Weighted clusters for the spin-1 XXZ model on the J₁–J₂–J₃ triangular lattice, J = (−1, −0.8, −0.5), Δ = −2

Spins 1 sit on the infinite J₁–J₂–J₃ triangular lattice. Its 2D cell has one site (A), and A(1,0) is A shifted by (1,0) cells. Each cell's nine bonds form three symmetry classes:
class 1, J₁ = −1: A–A(1,0), A–A(0,1), A–A(1,−1) (first neighbours, making a connected net)
class 2, J₂ = −0.8: A–A(1,1), A–A(2,−1), A–A(1,−2) (second neighbours, making separate nets)
class 3, J₃ = −0.5: A–A(2,0), A–A(0,2), A–A(2,−2) (third neighbours, making separate nets)
H = Σ J (SˣᵢSˣⱼ + SʸᵢSʸⱼ + Δ SᶻᵢSᶻⱼ) counts each bond once, with Δ = −2 and ħ = 1. Bound the ground-state energy per site, e.

Bounds are rounded outwards (lower ones down, upper ones up), and the levels in the term-by-term sum down. Gaps and percentages come from the printed numbers.

Let t₁, t₂, t₃ be the means of ⟨SˣSˣ + SʸSʸ⟩ over each class and z₁, z₂, z₃ those of ⟨SᶻSᶻ⟩ over each class. Then e = −3t₁ − 2.4 t₂ − 1.5 t₃ + 6z₁ + 4.8 z₂ + 3z₃. One bond splits by its total Sᶻ, with levels −1 ± √3, −2, 1, −1, 2 in class 1; −0.8 ± √1.92, −1.6, 0.8, −0.8, 1.6 in class 2; −0.5 ± √0.75, −1, 0.5, −0.5, 1 in class 3. Term by term, e ≥ −3 × 2.7321 − 3 × 2.1857 − 3 × 1.3661 = −18.8517.

Any state bounds e from above. These repeat a unit along the given cell vectors, perhaps with commuting or disjoint gates on top, so that interval arithmetic can evaluate them on the infinite lattice.
optimized unit | repeated by | e ≤
one unentangled spin | (1,0) (0,1) | −6.9 + 10⁻⁶
one spin with 9 commuting gates exp(−iθSᶻSᶻ), one a bond, in local axes | (1,0) (0,1) | −7.3153
one 10-site cluster | (4,−2) (1,2) | −7.1139
one 10-site cluster joined by three 3-site gates | (4,−2) (1,2) | −7.1858

For Anderson's cluster bound, spread one cell's total couplings, −3 for t₁, −2.4 for t₂, −1.5 for t₃, 6 for z₁, 4.8 for z₂ and 3 for z₃, over the matching terms in a cluster, to make an operator W. Averaged over its symmetry copies, ⟨W⟩ = e in the ground state, so e ≥ λ for its lowest eigenvalue λ. The weights can be tuned, and other terms added with weights that cancel over equivalent places, since neither changes that average. These are five of 38 clusters tried with tuned weights, each the best trade-off of bound and simplicity in its size range, except IV, picked as a weaker contrast:
I, a tetrahedron: A, A(1,0), A(0,−1), A(1,−2)
II, a 5-site simplex: A, A(0,1), A(2,0), A(1,1), A(1,−1)
III, A with six of its 18 neighbours: A, A(1,0), A(−1,0), A(0,1), A(0,−1), A(1,−1), A(−1,1)
IV, a tetrahedron with three of its 30 neighbours: A, A(1,0), A(0,−1), A(−1,1), A(−2,0), A(0,2), A(2,−2)
V, a 5-site simplex with four of its 30 neighbours: A, A(1,0), A(−1,0), A(0,1), A(0,−1), A(1,−1), A(−1,1), A(1,1), A(−1,−1)

The table has certified lower bounds on e, with the number of free weights in brackets. The gap is from a row's best bound to the best trial state's energy, relative to that energy's magnitude, 7.3153.
cluster | sites | bonds by class | equal weights | tuned weights | added one- and two-site terms | added three-site terms | gap | seconds
I | 4 | 3+2+1 | −10.3745 | −10.3066 (2) | −10.3050 (4) | −10.3050 (6) | 41% | 0.2
II | 5 | 4+4+2 | −9.4768 | −9.4422 (6) | −9.4420 (11) | −9.4420 (34) | 29% | 0.4
III | 7 | 12+6+3 | −8.7202 | −8.6501 (2) | −8.6153 (4) | −8.6153 (11) | 18% | 0.8
IV | 7 | 3+9+3 | −8.8763 | −8.7976 (2) | −8.7246 (5) | −8.7228 (12) | 19% | 1
V | 9 | 16+8+7 | −8.3851 | −8.2437 (16) | −8.2387 (27) | not run | 13% | 8
On V, tuned weights close 13% of the gap from −8.3851 and added one- and two-site terms 0.47%.

Number the sites of III from 1 to 7. Each row's terms share its weight evenly.
for | terms | equal weight | mean in a ground state of that W | tuned weight
t₁ | 1–2, 1–3, 1–4, 1–5, 1–6, 1–7 | −1.5 | 1.060 | −0.6
t₁ | 2–4, 2–6, 3–5, 3–7, 4–7, 5–6 | −1.5 | 0.998 | −2.4
t₂ | 2–5, 2–7, 3–4, 3–6, 4–6, 5–7 | −2.4 | 1.061 | −2.4
t₃ | 2–3, 4–5, 6–7 | −1.5 | 1.116 | −1.5
z₁ | 1–2, 1–3, 1–4, 1–5, 1–6, 1–7 | 3 | −0.083 | 1.9
z₁ | 2–4, 2–6, 3–5, 3–7, 4–7, 5–6 | 3 | −0.022 | 4.1
z₂ | 2–5, 2–7, 3–4, 3–6, 4–6, 5–7 | 4.8 | −0.116 | 4.8
z₃ | 2–3, 4–5, 6–7 | 3 | −0.180 | 3
Equal weights let z₁ be −0.083 on 1–2 but −0.022 on the equivalent 2–4. Tuning gives these two terms the weights 0.32 and 0.68, and both means become −0.067 in a mixture of the tuned W's lowest states. For total Sᶻ = 0, 1, 2, 3, 4, W's lowest levels are −8.6501, −8.3990, −7.3763, −5.3198, −2.1725, and no other sector goes below the least of them. With these rounded weights, interval Cholesky factorization proves W ≥ −8.6502, so e ≥ −8.6502. The table's −8.6501 comes from a separate certificate, with the weights tuned to seven decimals.

That optimum still tells apart operators that the lattice makes equivalent. Added terms equalize the set below, the best of up to four tried, using one of the two further free weights.
added terms | mean beforehand | weight
(Sᶻ₁)² | 0.403 | −0.5
(Sᶻ₂)², (Sᶻ₃)², (Sᶻ₄)², (Sᶻ₅)², (Sᶻ₆)², (Sᶻ₇)² | 0.532 | 0.5
The eight earlier weights are now −0.7, −2.3, −2.4, −1.5, 0.7, 5.3, 4.8, 3. With this rounding, W ≥ −8.6160, so e ≥ −8.6160, a gain of 0.0342. The table's −8.6153 comes from a separate certificate, with all four free weights tuned to seven decimals.

The best lower bound is the table's entry for V with added one- and two-site terms, whose certificate isn't printed. So −8.2387 ≤ e ≤ −7.3153, which is 0.4153 to 1.3387 below the unentangled state's −6.9.
uncertified mean | optimum of cluster V | best trial state | difference × coefficient in e
t₁ | 1.0321 | 1.0182 | 0.0417
t₂ | 1.0901 | 0.9975 | 0.2222
t₃ | 1.0321 | 0.9802 | 0.0779
z₁ | −0.0506 | −0.0349 | 0.0942
z₂ | −0.1088 | −0.0290 | 0.3830
z₃ | −0.0506 | −0.0159 | 0.1041
The last column adds up to 0.9231, which differs from cluster V's gap of 0.9234 owing to rounding.

Retuning cluster III, without added terms, at other values of Δ gives these bounds, beside some of its uncertified means:
Δ | e ≥ | z₁ | z₂ | z₃
−3.5 | −9.6626 | −0.06 | −0.10 | −0.20
−3 | −9.3134 | −0.06 | −0.10 | −0.18
−2.5 | −8.9762 | −0.07 | −0.09 | −0.16
−1.5 | −8.3347 | −0.07 | −0.09 | −0.13
−1 | −8.0294 | −0.07 | −0.09 | −0.12
0 | −7.4472 | −0.07 | −0.08 | −0.10
Used as a trial state at another Δ, the original ground state has energy e + (−3z₁ − 2.4 z₂ − 1.5 z₃)(Δ + 2), which can't be below that row's bound. Since e ≤ −7.3153, Δ = 0 gives 3z₁ + 2.4 z₂ + 1.5 z₃ ≤ (−7.4472 + 7.3153)/(−2) ≤ 0.066 and Δ = −3.5 gives 3z₁ + 2.4 z₂ + 1.5 z₃ ≥ (−9.6626 + 7.3153)/1.5 ≥ −1.565.